Ground-state bootstrap of coupled anharmonic modes

On the whole of ℝ², with ħ = 1, H = ½(p_x² + p_y²) + V and
  V = 0.5x⁴ + 0.5y² + 0.25y⁴ − 0.1x²y² + 0.1xy.
Bound the ground energy E₀ on both sides.

Bounds, including derived ones, are rounded outwards (lower ones down, upper ones up). Widths, growth factors and percentages come from the printed numbers, and keep two significant digits.

The ground state is invariant under (x, y) → (−x, −y). The partial derivatives of V are
  V_x = 2x³ − 0.2xy² + 0.1y
  V_y = −0.2x²y + y³ + 0.1x + y
Stationarity, ⟨[H, O]⟩ = 0, gives
  O = xp_x: ⟨p_x²⟩ = 2⟨x⁴⟩ − 0.2⟨x²y²⟩ + 0.1⟨xy⟩
  O = yp_y: ⟨p_y²⟩ = −0.2⟨x²y²⟩ + ⟨y⁴⟩ + 0.1⟨xy⟩ + ⟨y²⟩
  O = xp_y − yp_x: −2.2⟨x³y⟩ + 1.2⟨xy³⟩ + 0.1⟨x²⟩ + ⟨xy⟩ − 0.1⟨y²⟩ = 0
So E₀ = ⟨ε⟩, with ε = 1.5x⁴ − 0.3x²y² + 0.75y⁴ + 0.2xy + y².

Every state has ⟨O†O⟩ ≥ 0, and the ground state also has ⟨O†[H, O]⟩ ≥ 0, as O cannot lower its energy. For O = ∂_x + W, with a polynomial W, these are ⟨P⟩ ≥ 0 and ⟨N⟩ ≥ 0, where
  P = xV_x + W² − W_x, N = ½V_xx − 2WV_x + 0.5|∇W|², and likewise in the other variables.

From below:
  O = ∂_x + x: P₁ = 2x⁴ − 0.2x²y² + x² + 0.1xy − 1
  O = ∂_y + 1.2y: P₂ = −0.2x²y² + y⁴ + 0.1xy + 2.44y² − 1.2
  ε − 0.5P₁ − 0.5P₂ = 0.5x⁴ − 0.1x²y² + 0.25y⁴ − 0.5x² + 0.1xy − 0.22y² + 1.1
This equals 0.83 + Σ vᵀGv, where the positive pivots of G's Gaussian elimination show that it is a sum of squares:
  v = (y², x², 1), G = [0.25, −0.05, −0.1345; −0.05, 0.5, −0.2765; −0.1345, −0.2765, 0.27], pivots ≈ 0.25, 0.49, 0.0098
  v = (y, x), G = [0.049, 0.05; 0.05, 0.053], pivots ≈ 0.049, 0.0020
Hence E₀ ≥ 0.83.

From above:
  O = ∂_x + 2.1x: N₃ = −8.4x⁴ + 0.84x²y² + 3x² − 0.42xy − 0.1y² + 2.205
  O = ∂_y + 1.6y: N₄ = 0.64x²y² − 3.2y⁴ − 0.1x² − 0.32xy − 1.7y² + 1.78
  −ε − 0.24N₃ − 0.36N₄ = 0.516x⁴ − 0.132x²y² + 0.402y⁴ − 0.684x² + 0.016xy − 0.364y² − 1.17
This equals −1.55 + Σ vᵀGv:
  v = (y², x², 1), G = [0.402, −0.066, −0.187; −0.066, 0.516, −0.3465; −0.187, −0.3465, 0.38], pivots ≈ 0.40, 0.51, 0.011
  v = (y, x), G = [0.01, 0.008; 0.008, 0.009], pivots ≈ 0.010, 0.0026
Hence E₀ ≤ 1.55.

Give weight 1 to x and y and weight 2 to each momentum. Both conditions, for all O up to a total weight, and stationarity, for products of two such O, form a semidefinite program in the moments. Its least and greatest ⟨H⟩ bound E₀, and its duals are checked exactly. The width between the bounds is relative to the zero-point energy, E₀ − min V ≈ 1.14.

constraints | free moments | lower | upper | width | seconds
⟨V⟩ with position moments only | 8 | −0.0001 | none | — | 0.02
weight 2, without ⟨O†[H, O]⟩ ≥ 0 | 7 | 0.904 | none | — | 0.01
weight 2 (8 operators) | 7 | 0.904 | 1.527 | 0.55 | 0.03
weight 3 (16 operators) | 15 | 1.1354 | 1.163 | 0.024 | 0.04
weight 4 (30 operators) | 24 | 1.1374801 | 1.13791 | 3.8×10⁻⁴ | 0.1
weight 5 (50 operators) | 39 | 1.13748965 | 1.13749026 | 5.4×10⁻⁷ | 0.4
weight 6 (80 operators) | 55 | 1.13748967 | 1.13748969 | 1.8×10⁻⁸ | 2

Trial states give E₀ ≤ 1.13808 (Hartree product) and E₀ ≤ 1.13748968 (44 oscillator states a variable). The bootstrap's upper bound passes the first at weight 4.

With constraints left out at weight 4, each bound's distance from the opposite end of the best interval, [1.13748967, 1.13748968], grows by the factor in brackets:

restriction | lower | upper
momenta appear in no product | 1.1322 (×550) | 1.524 (×920)
⟨O†O⟩ only without momenta | 0.942 (×20000) | 1.199 (×150)
⟨O†[H, O]⟩ ≥ 0 only to weight 3, stationarity kept | 1.1354 (×220) | 1.163 (×61)
no O of weight 4 acts on x | 1.1357 (×190) | 1.158 (×49)
no O of weight 4 acts on y | 1.13710 (×41) | 1.1454 (×19)

The same constraints bound other means. The further columns are uncertified.

mean of | certified at weight 4 | a loose optimum at weight 2, without ⟨O†[H, O]⟩ ≥ 0 | Hartree product state
x² | [0.3663, 0.3676] | 0.5160 | 0.37
y² | [0.36059, 0.36083] | 0.43 | 0.36
xy | [−0.00998, −0.00983] | −0.021 | 0 within 10⁻⁴
x⁴ | [0.36300, 0.36323] | 0.2662 | 0.36
p_x² | [0.69813, 0.69863] | 0.49 | 0.70

The loose optimum has ⟨x⁴⟩/⟨x²⟩² = 1.00, as if |x| took a single value, while the true ratio is in [2.686, 2.708]. O = x − 0.58y − 0.07x³ + 0.01xy² has zero mean, ⟨O[H, O]⟩ ≤ 0.6028 and ⟨O²⟩ ≥ 0.4527, so E₁ − E₀ ≤ 1.332 (diagonalization gives 1.325). A Gaussian with variances 0.35 and 0.35 gives E₀ ≤ 1.1527, above the best upper bound by 1.3% of the zero-point energy.